Classical Heisenberg spins on the hcp lattice, with J₁ and J₁′

The infinite hcp lattice consists of the integer points (x, y, z) with x − y ≡ 0 mod 3 for even z and x − y ≡ 1 mod 3 for odd z, with metric R² = x² + xy + y² + 2z². Each site has a classical unit vector S in three dimensions, and H = Σ J Sᵢ·Sⱼ, counting each pair once, with couplings labelled by symmetry class.

class | R² | example | pairs per site
1 | 3 | (0,0,0) to (1,1,0), Δz = 0 | 3
1′ | 3 | (0,0,0) to (1,0,1), Δz = ±1 | 3

Bound the ground-state energy per site, E₀, for (J₁, J₁′) = (5, 3), (1, −1) and (10, 7).

Decimal bounds are rounded outwards (lower ones down, upper ones up). The field that saturates the spins is rounded up, and gaps come from the printed bounds.

The Luttinger–Tisza method relaxes |S| = 1 on every site to ⟨|S|²⟩ = 1 on average. The energy is then a quadratic form in Fourier modes, so E₀ ≥ min λ(k), where λ is the lowest eigenvalue of Λ = ½ Σ J e^(ik·r), summed over the separations r from one sublattice to another. Here k·r = ux + vy + wz, and the sublattices are those of (0,0,0) and (1,0,1). The nonzero upper entries are
Λ₁₁ = Λ₂₂ = J₁(cos(2u−v) + cos(u+v) + cos(u−2v))
Λ₁₂ = (1/2)J₁′(e^(i(u+w)) + e^(i(u−w)) + e^(i(−v+w)) + e^(i(−v−w)) + e^(i(−u+v+w)) + e^(i(−u+v−w)))

Symmetric points of the zone, with some exact eigenvalues, are:
k₁ = (0°, 0°, 0°): 3J₁ − 3J₁′, 3J₁ + 3J₁′
k₂ = (0°, 0°, 90°): 3J₁ (×2)
k₃ = (120°, 0°, 0°): −3J₁/2 (×2)
k₄ = (60°, −60°, 0°): −J₁ − J₁′, J₁′ − J₁
k₅ = (120°, 0°, 90°): −3J₁/2 (×2)
k₆ = (120°, 60°, 90°): −J₁ (×2)

For (5, 3), in terms of each class's mean C = ⟨Sᵢ·Sⱼ⟩, the energy per site is E = 15C₁ + 9C₁′ ≥ −24. A squared sum of the spins a, b, c, … of a cluster is never negative, and averaging it over the cluster's symmetry images constrains these means. Brackets give the classes of its pairs. Elaborate squares can do better than simple ones, but are listed only where they match the best bound from λ.
On the equilateral triangle a (0,0,0), b (1,1,0), c (−1,2,0) [all pairs in class 1], ⟨|a + b + c|²⟩ = 3 + 6C₁, so L₁ = 1 + 2C₁ ≥ 0.
On the regular tetrahedron a (2,−1,0), b (0,0,0), c (1,1,0), d (1,0,1) [ab, ac, bc in class 1; ad, bd, cd in 1′], ⟨|a + b + c + d|²⟩ = 4 + 6C₁ + 6C₁′, so L₂ = 2 + 3C₁ + 3C₁′ ≥ 0. So E + 9 = 3L₁ + 3L₂ ≥ 0.
In floating point, λ = 6, 15, −15/2, −8, −15/2, −5 at the symmetric points. The least found is −42/5, at k = (109.4°, 13.1°, 0°). A grid of N steps along each reciprocal period misses at most B(2π/N)²/8, where B sums bounds on Λ's second derivatives in those phases. With B = 105/4, the grids N = 8, 64, 1024 (refined only where needed, in interval arithmetic) have the least λ = −8.3137, −8.4000, −42/5, and so prove E₀ ≥ −10.4, −8.432, −8.4002, in 3 s.
Coplanar spins at azimuth k·r + φ on the site at r (one φ for each sublattice), with k = (101.5°, 0°, 0°), φ = (0°, 180°), all at polar angle 90° (as whenever none is given), have C = (−0.439747, −0.200421) and E ≤ −8.3999. So −8.4002 ≤ E₀ ≤ −8.3999. Relative to the size of the upper bound, the gaps were 186% (bonds), 7.1% (squares) and 0.0036% (Luttinger–Tisza, all from the grid and rounding). The lower bound used only ⟨|S|²⟩ = 1, so it holds for every mode. The uniform mode has eigenvalue 24, so at magnetization M, E ≥ −8.4002 + 32.4002M², and a field h ≥ 64.81, which adds −hM, saturates the spins.

For (1, −1), E = 3C₁ − 3C₁′ ≥ −6.
On the sites of L₂, ⟨|a + b + c − d|²⟩ = 4 + 6C₁ − 6C₁′, so L₃ = 2 + 3C₁ − 3C₁′ ≥ 0. So E + 2 = L₃ ≥ 0.
Here λ = 0, 3, −3/2, −2, −3/2, −1 at the symmetric points. The least found is −2, at k₄.
Coplanar spins with k = (0°, −90°, 0°), φ = (0°, 0°) have C = (−1/3, 1/3) and E = −2. So E₀ = −2. The gaps were 200% (bonds) and 0 (squares).

For (10, 7), E = 30C₁ + 21C₁′ ≥ −51. Better, E + 37/2 = (9/2)L₁ + 7L₂ ≥ 0.
Here λ = 9, 30, −15, −17, −15, −10 at the symmetric points. The least found is −17.4500, at k = (119.6°, 28°, 0°). With B = 655/12, the grids N = 8, 64, 1024 have the least λ = −17.0416, −17.4498, −17.4500, and so prove E₀ ≥ −21.3, −17.516, −17.4503, in 4 s.
Coplanar spins with k = (148.2°, 0°, 0°), φ = (0°, 0°) have C = (−0.418383, −0.233262) and E ≤ −17.4499. So −17.4503 ≤ E₀ ≤ −17.4499. The gaps were 192% (bonds), 6.0% (squares) and 0.0023% (Luttinger–Tisza, all from the grid and rounding).